# Decoupling the two spins with squares of Cholesky vectors: two C–Cl σ bonds of chloroform

Chloroform (CHCl₃, SMILES ClC(Cl)Cl, with its heavy atoms numbered from the left). Bond lengths in Å: Cl1–C, C–Cl4 1.77. We keep 4 electrons in 4 localized RHF/6-31G* orbitals, and freeze the other 54. Filled in the mean field: 1 = σ(Cl1–C), 2 = σ(C–Cl4). Empty: 3 = σ*(Cl1–C), 4 = σ*(C–Cl4). The exchange integrals (pq|pq) listed below are rounded up, to keep the repulsion positive.

H = Σ h_pq E_pq + ½ Σ (pq|rs) (E_pq E_rs − δ_qr E_ps), where E_pq = a†_p↑ a_q↑ + a†_p↓ a_q↓. It is defined by these rounded integrals, in millihartree, with h_pq = h_qp and (pq|rs) = (qp|rs) = (rs|pq). Any others are zero.
h11 = −2176, h22 = −2176, h33 = −1417, h44 = −1417, h12 = −122, h13 = 191, h14 = −37, h23 = 37, h24 = −191, h34 = 41
(11|11) = 644, (11|22) = 353, (11|33) = 545, (11|44) = 366, (22|22) = 644, (22|33) = 366, (22|44) = 545, (33|33) = 521, (33|44) = 383, (44|44) = 521
(12|12) = 12, (13|13) = 136, (14|14) = 15, (23|23) = 15, (24|24) = 136, (34|34) = 23
(11|12) = 17, (11|13) = −20, (11|14) = −3, (11|23) = −26, (11|24) = 91, (11|34) = −8, (22|12) = 17, (22|13) = −91, (22|14) = 26, (22|23) = 3, (22|24) = 20, (22|34) = −8, (33|12) = 13, (33|13) = −45, (33|14) = −3, (33|23) = −16, (33|24) = 101, (33|34) = 1, (44|12) = 13, (44|13) = −101, (44|14) = 16, (44|23) = 3, (44|24) = 45, (44|34) = 1
(12|13) = −12, (12|14) = 11, (12|23) = −11, (12|24) = 12, (12|34) = −12, (13|14) = −7, (13|23) = −1, (13|24) = −45, (13|34) = −7, (14|23) = −10, (14|24) = −1, (14|34) = −16, (23|24) = −7, (23|34) = 16, (24|34) = 7

Proved bounds are rounded outwards, and the gaps between them come from the printed numbers. Means, estimates and other approximate numbers below are rounded one at a time, so a list of them can miss its exact total in the last digit, and one that shows as zero may just be small. The bounds and gains that are used to compare choices come from unrounded coefficients, so a proof with rounded ones can differ from them. Choices that are combined are tuned again together, so their gains do not simply add.

The aim is to bound the lowest energy E of 4 electrons from below. Every level has a state with two electrons of each spin. One spin then has 6 states, against 36 for both together. So the plan is to pay for the repulsion between opposite spins with squares, and to solve what is left for each spin exactly.

## A trial state

H is small enough to diagonalize numerically, so we use the ground state and its energy to choose a short trial state, allowing up to seven configurations and 26 determinants in all. For an upper bound, mix these configurations, where |2200⟩ means a†_1↑ a†_1↓ a†_2↑ a†_2↓ acting on the vacuum, and so on:
φ1 = |2200⟩
φ2 = |2002⟩ + |0220⟩
φ3 = |↑↑↓↓⟩ + |↑↓↑↓⟩ − 2|↑↓↓↑⟩ − 2|↓↑↑↓⟩ + |↓↑↓↑⟩ + |↓↓↑↑⟩
φ4 = |0022⟩
The determinant |2200⟩ has the energy −2·2176 − 2·2176 + 644 + 644 + 4·353 − 2·12 = −6028. By the Slater–Condon rules, the lower triangle of ⟨φi|H + 6028|φj⟩ is
φ1: 0
φ2: 272, 2882
φ3: 270, 396, 18282
φ4: 0, 272, 270, 2888
Take ψ = 100 φ1 − 9 φ2 − φ3 + φ4. Then ⟨ψ|H + 6028|ψ⟩ = −287296 and ⟨ψ|ψ⟩ = 10175, so E ≤ −6028 − 287296/10175 ≤ −6056.2.

## The repulsion between the spins

For one spin, let δn1 be the occupation of orbital 1 less its value in φ1, let T12 = a†_1 a_2 + a†_2 a_1, and so on, and let X_pq be δn_p for p = q and T_pq for p < q. Then
H = −1994 + H↑ + H↓ + C, with C = Σ (pq|rs) X_pq↑ X_rs↓.
Here H↑ has all the terms that act only on up electrons, along with the mean field of the down electrons in φ1, and likewise H↓. Eliminate δn4, since the δn add up to zero, and factorize C by Cholesky's method, each time taking the largest remaining diagonal element among the T that excite φ1. With the vectors rounded, and their weights lowered to keep the rest positive,
C = 133 L1↑ L1↓ + 115 L2↑ L2↓ + 14 L3↑ L3↓ + 7 L4↑ L4↓ + C′
L1 = T13 + 0.6 δn1 + 0.07 δn2 + 0.41 δn3 − 0.09 T12 − 0.05 T14 − 0.01 T23 − 0.33 T24 − 0.05 T34
L2 = T24 + 0.6 δn1 − 0.18 δn2 + 0.61 δn3 + 0.07 T12 − 0.01 T13 − 0.03 T14 − 0.06 T23 + 0.04 T34
L3 = T23 − 1.65 δn1 − 0.08 δn2 − 0.98 δn3 − 0.73 T12 + 0.02 T13 − 0.7 T14 − 0.04 T24 + 1.11 T34
L4 = T14 − 3.78 δn1 + 1.18 δn2 − 3.09 δn3 + 0.45 T12 − 0.02 T13 − 0.06 T23 − 0.02 T24 − 0.69 T34
Exact elimination shows that the matrix of C′ is positive too, so C′ is a sum of more such terms.

## The plain squares

The square (L↑ + L↓)² shows that L↑ L↓ ≥ −½ L↑² − ½ L↓². Using this for every term cancels the repulsion within each spin too, and leaves each spin the one-electron operator
F = −2168 − 585.5 δn1 − 585.5 δn2 + 57.5 δn3 + 57.5 δn4 − 70 T12 + 15 T13 − 15 T24 + 15 T34
Its lowest eigenvalue, rounded down and checked in exact arithmetic, gives Onsager's bound, E ≥ −1994 − 2·2168.8 = −6331.6, which is about 275.4 below the upper bound. In φ1, each T_ia from a filled to an empty orbital has ⟨T_ia²⟩ = 1, so these squares have the mean Σ (ia|ia) = 136 + 15 + 15 + 136 = 302.

## Squares that nearly vanish

Let A be the anti-Hermitian partner of L, with a†_i a_a − a†_a a_i in place of each such T_ia, and no other terms. Then L + A annihilates φ1. For any w > 0 and any y,
w |L↑ + y A↑ + L↓/4w|² = ½ L↑ L↓ + w |L↑ + y A↑|² + L↓²/16w,
where |B|² = B†B, and the same square with the spins exchanged pays for the other half. The plain square has w = ¼ and y = 0. With y near 1, a larger w lowers φ1 less, but lowers the state that L excites more. Suppose that L has the weight K, and that the state excited by its first T lies Δ above φ1 in F. If nothing else mattered, the best values would be w = √(Δ² + K²)/4K and y = Δ/√(Δ² + K²), and would raise the bound by K + Δ − √(Δ² + K²).

That estimate takes each vector alone, and ignores all other states and terms. The last column is what each really adds to those above it, with every w and y tuned (computed, not proved).

| vector | K | Δ | estimated w | estimated gain | computed gain |
| --- | --- | --- | --- | --- | --- |
| L1 | 133 | 643 | 1.2 | 119.4 | 126.3 |
| L2 | 115 | 643 | 1.4 | 104.8 | 96.2 |
| L3 | 14 | 643 | 11.5 | 13.8 | 22.4 |
| L4 | 7 | 643 | 23.0 | 7.0 | 5.8 |

Treat L1, L2, L3 and L4, and keep the plain squares for the rest. Each spin is then left with the matrix F − Σ K (w |L + y A|² + L²/16w − ½ L²). Rounding can spoil the best w and y, so for a proof we tune them three times, with different safety margins, and keep the best rounded set.
Tuning gives (w, y) = (0.89, 0.92) for L1, (w, y) = (1.04, 0.99) for L2, (w, y) = (2.1, 1.16) for L3 and (w, y) = (0.81, 0.97) for L4. With one spin's occupations written in a row, the diagonal elements of its matrix are then about
1100: −2043, 1010: −1812, 0110: −1905, 1001: −1983, 0101: −1794, 0011: −1963
Its lowest eigenvector has a weight of about 0.99 on the mean field, and its lowest eigenvalue is at least −2043.4. So E ≥ −1994 − 2·2043.4 = −6080.8.

The lower bound is at most 24.6 below the upper bound. Evaluating each nonnegative part in ψ shows where that slack lies.

| part | slack |
| --- | --- |
| the squares for L1 | 2.9 |
| the squares for L2 | 1.7 |
| the squares for L3 | 3.9 |
| the squares for L4 | 1.5 |
| the plain squares for the rest of C | 11.1 |
| each spin's matrix, above its lowest eigenvalue | 3.4 |
| rounding of the total and of the rows above | 0.1 |

We also tried measuring each X in the squares from a new centre, found by a numerical search. A proof with the new centres raises the bound by only about 1.0, so keep the simpler one.

## Result

So −6080.8 ≤ E ≤ −6056.2 is proved for this Hamiltonian. The window is 24.6 millihartree wide, against the 28.2 by which the upper bound lies below the mean-field determinant. Diagonalizing in floating point gives E ≈ −6056.9, which isn't part of the proof.

# The same method for two C–Cl σ bonds of chloroform with its C–Cl4 bond stretched to 2.30 Å

Chloroform (CHCl₃, SMILES ClC(Cl)Cl, with its heavy atoms numbered from the left), with its C–Cl4 bond stretched from 1.77 to 2.30 Å. Bond lengths in Å: Cl1–C 1.77. We keep 4 electrons in 4 localized RHF/6-31G* orbitals, and freeze the other 54. Filled in the mean field: 1 = σ(Cl1–C), 2 = σ(C–Cl4). Empty: 3 = σ*(Cl1–C), 4 = σ*(C–Cl4). The exchange integrals (pq|pq) listed below are rounded up, to keep the repulsion positive.

H = Σ h_pq E_pq + ½ Σ (pq|rs) (E_pq E_rs − δ_qr E_ps), where E_pq = a†_p↑ a_q↑ + a†_p↓ a_q↓. It is defined by these rounded integrals, in millihartree, with h_pq = h_qp and (pq|rs) = (qp|rs) = (rs|pq). Any others are zero.
h11 = −2089, h22 = −1612, h33 = −1318, h44 = −1392, h12 = −66, h13 = 147, h14 = −20, h23 = 41, h24 = −187, h34 = 44
(11|11) = 645, (11|22) = 298, (11|33) = 546, (11|44) = 370, (22|22) = 475, (22|33) = 299, (22|44) = 428, (33|33) = 518, (33|44) = 376, (44|44) = 465
(12|12) = 11, (13|13) = 137, (14|14) = 18, (23|23) = 13, (24|24) = 133, (34|34) = 24
(11|12) = 3, (11|13) = −24, (11|14) = −8, (11|23) = −32, (11|24) = 105, (11|34) = 8, (22|12) = 18, (22|13) = −65, (22|14) = 19, (22|23) = 7, (22|24) = −11, (22|34) = −17, (33|12) = 5, (33|13) = −40, (33|14) = −5, (33|23) = −25, (33|24) = 109, (33|34) = 10, (44|12) = 16, (44|13) = −97, (44|14) = 9, (44|24) = 66
(12|13) = −16, (12|14) = 11, (12|23) = −7, (12|24) = 10, (12|34) = −12, (13|14) = −2, (13|23) = −2, (13|24) = −45, (13|34) = −3, (14|23) = −9, (14|34) = −18, (23|24) = −15, (23|34) = 11, (24|34) = 11

The aim is to bound the lowest energy E of 4 electrons from below. Every level has a state with two electrons of each spin. One spin then has 6 states, against 36 for both together.

## A trial state

H is small enough to diagonalize numerically, so we use the ground state and its energy to choose a short trial state, allowing up to seven configurations and 26 determinants in all. For an upper bound, mix these configurations, where |20↑↓⟩ means a†_1↑ a†_1↓ a†_3↑ a†_4↓ acting on the vacuum, and so on:
φ1 = |2200⟩
φ2 = |2002⟩
φ3 = |0220⟩
φ4 = |↑↑↓↓⟩ + |↑↓↑↓⟩ − 2|↑↓↓↑⟩ − 2|↓↑↑↓⟩ + |↓↑↓↑⟩ + |↓↓↑↑⟩
φ5 = |20↑↓⟩ − |20↓↑⟩
φ6 = |2↑0↓⟩ − |2↓0↑⟩
φ7 = |0022⟩
The determinant |2200⟩ has the energy −2·2089 − 2·1612 + 645 + 475 + 4·298 − 2·11 = −5112. By the Slater–Condon rules, the lower triangle of ⟨φi|H + 5112|φj⟩ is
φ1: 0
φ2: 133, 704
φ3: 137, 0, 1415
φ4: 270, 198, 198, 13674
φ5: −30, 124, 0, −240, 1892
φ6: 2, 156, 0, 192, 8, 886
φ7: 0, 137, 133, 270, 4, 0, 2131
Take ψ = 200 φ1 − 38 φ2 − 19 φ3 − 3 φ4 + 5 φ5 + 6 φ6 + 4 φ7. Then ⟨ψ|H + 5112|ψ⟩ = −1796207 and ⟨ψ|ψ⟩ = 42051, so E ≤ −5112 − 1796207/42051 ≤ −5154.7.

## The repulsion between the spins

For one spin, let δn1 be the occupation of orbital 1 less its value in φ1, let T12 = a†_1 a_2 + a†_2 a_1, and so on, and let X_pq be δn_p for p = q and T_pq for p < q. Then
H = −1716 + H↑ + H↓ + C, with C = Σ (pq|rs) X_pq↑ X_rs↓.
Eliminate δn4, since the δn add up to zero, and factorize C by Cholesky's method, each time taking the largest remaining diagonal element among the T that excite φ1. With the vectors rounded, and their weights lowered to keep the rest positive,
C = 135 L1↑ L1↓ + 117 L2↑ L2↓ + 17 L3↑ L3↓ + 6 L4↑ L4↓ + C′
L1 = T13 + 0.53 δn1 + 0.23 δn2 + 0.42 δn3 − 0.12 T12 − 0.01 T14 − 0.01 T23 − 0.33 T24 − 0.02 T34
L2 = T24 + 0.53 δn1 − 0.56 δn2 + 0.52 δn3 + 0.04 T12 − 0.13 T23 + 0.09 T34
L3 = T14 − 0.91 δn1 + 0.57 δn2 − 0.75 δn3 + 0.6 T12 − 0.04 T13 − 0.5 T23 − 0.02 T24 − T34
L4 = T23 − 4.58 δn1 + 0.54 δn2 − 3.39 δn3 − 0.22 T12 − 0.15 T13 − 0.08 T14 − 0.06 T24 + 0.57 T34
Exact elimination shows that the matrix of C′ is positive too, so C′ is a sum of more such terms.

## The plain squares

The square (L↑ + L↓)² shows that L↑ L↓ ≥ −½ L↑² − ½ L↓². Using this for every term cancels the repulsion within each spin too, and leaves each spin the one-electron operator
F = −1848.5 − 608.5 δn1 − 382 δn2 + 26 δn3 − 116 δn4 − 33.5 T12 + 13.5 T13 − 2 T14 + 2.5 T23 − 37.5 T24 + 29.5 T34
Its lowest eigenvalue, rounded down and checked in exact arithmetic, gives Onsager's bound, E ≥ −1716 − 2·1854.1 = −5424.2, which is about 269.5 below the upper bound. In φ1, each T_ia from a filled to an empty orbital has ⟨T_ia²⟩ = 1, so these squares have the mean Σ (ia|ia) = 137 + 18 + 13 + 133 = 301.

## Squares that nearly vanish

The last column is what each really adds to those above it, with every w and y tuned (computed, not proved).

| vector | K | Δ | estimated w | estimated gain | computed gain |
| --- | --- | --- | --- | --- | --- |
| L1 | 135 | 634.5 | 1.2 | 120.8 | 119.2 |
| L2 | 117 | 266 | 0.6 | 92.4 | 77.2 |
| L3 | 17 | 492.5 | 7.2 | 16.7 | 13.5 |
| L4 | 6 | 408 | 17.0 | 6.0 | 9.0 |

Treat L1, L2, L3 and L4, and keep the plain squares for the rest.
Tuning gives (w, y) = (0.66, 0.91) for L1, (w, y) = (0.38, 0.9) for L2, (w, y) = (0.65, 1.03) for L3 and (w, y) = (1.02, 1.39) for L4. With one spin's occupations written in a row, the diagonal elements of its matrix are then about
1100: −1739, 1010: −1554, 0110: −1453, 1001: −1693, 0101: −1486, 0011: −1461
Its lowest eigenvector has a weight of about 0.85 on the mean field, and its lowest eigenvalue is at least −1744.6. So E ≥ −1716 − 2·1744.6 = −5205.2.

The lower bound is at most 50.5 below the upper bound.

| part | slack |
| --- | --- |
| the squares for L1 | 7.4 |
| the squares for L2 | 11.1 |
| the squares for L3 | 4.6 |
| the squares for L4 | 3.6 |
| the plain squares for the rest of C | 7.7 |
| each spin's matrix, above its lowest eigenvalue | 16.1 |

## Recentring

Each spin can now move away from the mean field without paying for the repulsion between the two spins' displacements. To make it pay, measure each X from a new centre x. Then
C = Σ (pq|rs) [(X↑ − x)_pq (X↓ − x)_rs + x_pq (X↑ + X↓ − x)_rs].
Treat the first term as before, with the same A, and give each spin its own linear term and half of the constant. The best centres are the means of the X in the lowest state, or mixture of states, that results.

In the present eigenvector, the largest means are about −0.14 for δn2, 0.14 for δn4 and 0.68 for T24. A numerical search leads to the centres −0.01 for δn1, −0.08 for δn2, 0.01 for δn3, 0.08 for δn4, 0.01 for T12, 0.01 for T13 and −0.01 for T34.
Tuning gives (w, y) = (0.74, 0.9) for L1, (w, y) = (0.44, 0.87) for L2, (w, y) = (0.94, 1.08) for L3 and (w, y) = (0.72, 1.11) for L4. With one spin's occupations written in a row, the diagonal elements of its matrix are then about
1100: −1735, 1010: −1517, 0110: −1487, 1001: −1707, 0101: −1493, 0011: −1516
Its lowest eigenvector has a weight of about 0.99 on the mean field, and its lowest eigenvalue is at least −1735.5. So E ≥ −1716 − 2·1735.5 = −5187.

The lower bound is at most 32.3 below the upper bound.

| part | slack |
| --- | --- |
| the squares for L1 | 6.2 |
| the squares for L2 | 7.2 |
| the squares for L3 | 3.9 |
| the squares for L4 | 2.0 |
| the plain squares for the rest of C | 7.6 |
| each spin's matrix, above its lowest eigenvalue | 5.4 |

## Result

So −5187.0 ≤ E ≤ −5154.7 is proved for this Hamiltonian. The window is 32.3 millihartree wide, against the 42.7 by which the upper bound lies below the mean-field determinant. Diagonalizing in floating point gives E ≈ −5155.3, which isn't part of the proof.

# The same method for two C–Cl σ bonds of chloroform with its C–Cl4 bond stretched to 3.65 Å

Chloroform (CHCl₃, SMILES ClC(Cl)Cl, with its heavy atoms numbered from the left), with its C–Cl4 bond stretched from 1.77 to 3.65 Å. Bond lengths in Å: Cl1–C 1.77. We keep 4 electrons in 4 localized RHF/6-31G* orbitals, and freeze the other 54. Filled in the mean field: 1 = σ(Cl1–C), 2 = σ(C–Cl4). Empty: 3 = σ*(Cl1–C), 4 = σ*(C–Cl4). The exchange integrals (pq|pq) listed below are rounded up, to keep the repulsion positive.

H = Σ h_pq E_pq + ½ Σ (pq|rs) (E_pq E_rs − δ_qr E_ps), where E_pq = a†_p↑ a_q↑ + a†_p↓ a_q↓. It is defined by these rounded integrals, in millihartree, with h_pq = h_qp and (pq|rs) = (qp|rs) = (rs|pq). Any others are zero.
h11 = −1951, h22 = −1125, h33 = −1190, h44 = −1252, h12 = −3, h13 = 93, h14 = 3, h23 = 51, h24 = −151, h34 = 40
(11|11) = 640, (11|22) = 208, (11|33) = 540, (11|44) = 383, (22|22) = 375, (22|33) = 208, (22|44) = 281, (33|33) = 508, (33|44) = 379, (44|44) = 422
(12|12) = 8, (13|13) = 137, (14|14) = 20, (23|23) = 14, (24|24) = 110, (34|34) = 26
(11|12) = −6, (11|13) = −27, (11|14) = −12, (11|23) = −45, (11|24) = 110, (11|34) = 26, (22|12) = 8, (22|13) = −35, (22|14) = 7, (22|23) = 21, (22|24) = −60, (22|34) = −19, (33|12) = −1, (33|13) = −36, (33|14) = −6, (33|23) = −40, (33|24) = 108, (33|34) = 21, (44|12) = 10, (44|13) = −91, (44|14) = −5, (44|23) = −14, (44|24) = 93, (44|34) = 11
(12|13) = −18, (12|14) = 9, (12|23) = −4, (12|24) = 6, (12|34) = −10, (13|14) = 6, (13|23) = 1, (13|24) = −41, (13|34) = 1, (14|23) = −7, (14|34) = −19, (23|24) = −26, (23|34) = 5, (24|34) = 12

The aim is to bound the lowest energy E of 4 electrons from below. Every level has a state with two electrons of each spin. One spin then has 6 states, against 36 for both together.

## A trial state

H is small enough to diagonalize numerically, so we use the ground state and its energy to choose a short trial state, allowing up to seven configurations and 26 determinants in all. For an upper bound, mix these configurations, where |2↑0↓⟩ means a†_1↑ a†_1↓ a†_2↑ a†_4↓ acting on the vacuum, and so on:
φ1 = |2200⟩
φ2 = |2002⟩
φ3 = |0220⟩
φ4 = |2↑0↓⟩ − |2↓0↑⟩
φ5 = |20↑↓⟩ − |20↓↑⟩
φ6 = |↑↑↓↓⟩ + |↑↓↑↓⟩ − 2|↑↓↓↑⟩ − 2|↓↑↑↓⟩ + |↓↑↓↑⟩ + |↓↓↑↑⟩
φ7 = |0022⟩
The determinant |2200⟩ has the energy −2·1951 − 2·1125 + 640 + 375 + 4·208 − 2·8 = −4321. By the Slater–Condon rules, the lower triangle of ⟨φi|H + 4321|φj⟩ is
φ1: 0
φ2: 110, 469
φ3: 137, 0, 1378
φ4: 0, 306, 0, 454
φ5: −52, 194, 0, −46, 1422
φ6: 246, 186, 186, 336, −6, 10902
φ7: 0, 137, 110, 0, −12, 246, 1831
Take ψ = 50 φ1 − 18 φ2 − 5 φ3 + 10 φ4 + 4 φ5 − φ6 + 2 φ7. Then ⟨ψ|H + 4321|ψ⟩ = −192248 and ⟨ψ|ψ⟩ = 3097, so E ≤ −4321 − 192248/3097 ≤ −4383.0.

## The repulsion between the spins

For one spin, let δn1 be the occupation of orbital 1 less its value in φ1, let T12 = a†_1 a_2 + a†_2 a_1, and so on, and let X_pq be δn_p for p = q and T_pq for p < q. Then
H = −1431 + H↑ + H↓ + C, with C = Σ (pq|rs) X_pq↑ X_rs↓.
Eliminate δn4, since the δn add up to zero, and factorize C by Cholesky's method, each time taking the largest remaining diagonal element among the T that excite φ1. With the vectors rounded, and their weights lowered to keep the rest positive,
C = 135 L1↑ L1↓ + 97 L2↑ L2↓ + 19 L3↑ L3↓ + 5 L4↑ L4↓ + C′
L1 = T13 + 0.47 δn1 + 0.41 δn2 + 0.4 δn3 − 0.13 T12 + 0.04 T14 + 0.01 T23 − 0.3 T24 + 0.01 T34
L2 = T24 + 0.37 δn1 − 1.39 δn2 + 0.32 δn3 + 0.01 T12 − 0.01 T13 + 0.02 T14 − 0.26 T23 + 0.13 T34
L3 = T14 − 0.52 δn1 + 0.63 δn2 − 0.19 δn3 + 0.49 T12 + 0.03 T13 − 0.33 T23 − 0.02 T24 − 0.98 T34
L4 = T23 − 4.77 δn1 + 0.62 δn2 − 3.67 δn3 − 0.09 T12 − 0.08 T13 − 0.05 T14 − 0.09 T24 + 0.4 T34
Exact elimination shows that the matrix of C′ is positive too, so C′ is a sum of more such terms.

## The plain squares

The square (L↑ + L↓)² shows that L↑ L↓ ≥ −½ L↑² − ½ L↓². Using this for every term cancels the repulsion within each spin too, and leaves each spin the one-electron operator
F = −1585.5 − 657.5 δn1 − 212.5 δn2 − 36.5 δn3 − 213 δn4 − 0.5 T12 + 12 T13 − 2 T14 + 15.5 T23 − 74.5 T24 + 48 T34
Its lowest eigenvalue, rounded down and checked in exact arithmetic, gives Onsager's bound, E ≥ −1431 − 2·1668.4 = −4767.8, which is about 384.8 below the upper bound. In φ1, each T_ia from a filled to an empty orbital has ⟨T_ia²⟩ = 1, so these squares have the mean Σ (ia|ia) = 137 + 20 + 14 + 110 = 281.

## Squares that nearly vanish

The last column is what each really adds to those above it, with every w and y tuned (computed, not proved).

| vector | K | Δ | estimated w | estimated gain | computed gain |
| --- | --- | --- | --- | --- | --- |
| L1 | 135 | 621 | 1.2 | 120.5 | 81.6 |
| L2 | 97 | −0.5 | no room | no room | 4.1 |
| L3 | 19 | 444.5 | 5.9 | 18.6 | 2.7 |
| L4 | 5 | 176 | 8.8 | 4.9 | 6.9 |

Treat L1, and keep the plain squares for the rest.
Tuning gives (w, y) = (0.43, 0.89) for L1. With one spin's occupations written in a row, the diagonal elements of its matrix are then about
1100: −1534, 1010: −1410, 0110: −1120, 1001: −1555, 0101: −1144, 0011: −1141
Its lowest eigenvector has a weight of about 0.38 on the mean field, and its lowest eigenvalue is at least −1627.6. So E ≥ −1431 − 2·1627.6 = −4686.2.

The lower bound is at most 303.2 below the upper bound.

| part | slack |
| --- | --- |
| the squares for L1 | 24.0 |
| the plain squares for the rest of C | 122.2 |
| each spin's matrix, above its lowest eigenvalue | 157.0 |

## Recentring

Each spin can now move away from the mean field without paying for the repulsion between the two spins' displacements. To make it pay, measure each X from a new centre x.

In the present eigenvector, the largest means are about −0.62 for δn2, 0.57 for δn4 and 0.93 for T24. With every vector treated, and the centres tuned to suit, going back to the plain square would lose about 22.0 for L2, 15.4 for L3 and 1.5 for L4 (computed, not proved). So treat L2 and L3 too. For that choice, a numerical search leads to the centres −0.01 for δn1, −0.3 for δn2, 0.03 for δn3, 0.28 for δn4, −0.02 for T12, 0.04 for T13, 0.01 for T23, −0.12 for T24 and −0.15 for T34.
Tuning gives (w, y) = (0.52, 0.87) for L1, (w, y) = (0.26, 0.33) for L2 and (w, y) = (0.52, 1.03) for L3. With one spin's occupations written in a row, the diagonal elements of its matrix are then about
1100: −1518, 1010: −1309, 0110: −1155, 1001: −1498, 0101: −1214, 0011: −1158
Its lowest eigenvector has a weight of about 0.96 on the mean field, and its lowest eigenvalue is at least −1518.5. So E ≥ −1431 − 2·1518.5 = −4468.

The lower bound is at most 85.0 below the upper bound.

| part | slack |
| --- | --- |
| the squares for L1 | 18.3 |
| the squares for L2 | 35.4 |
| the squares for L3 | 7.8 |
| the plain squares for the rest of C | 14.2 |
| each spin's matrix, above its lowest eigenvalue | 9.2 |
| rounding of the total and of the rows above | 0.1 |

## Result

So −4468.0 ≤ E ≤ −4383.0 is proved for this Hamiltonian. The window is 85.0 millihartree wide, against the 62 by which the upper bound lies below the mean-field determinant. Diagonalizing in floating point gives E ≈ −4388.6, which isn't part of the proof.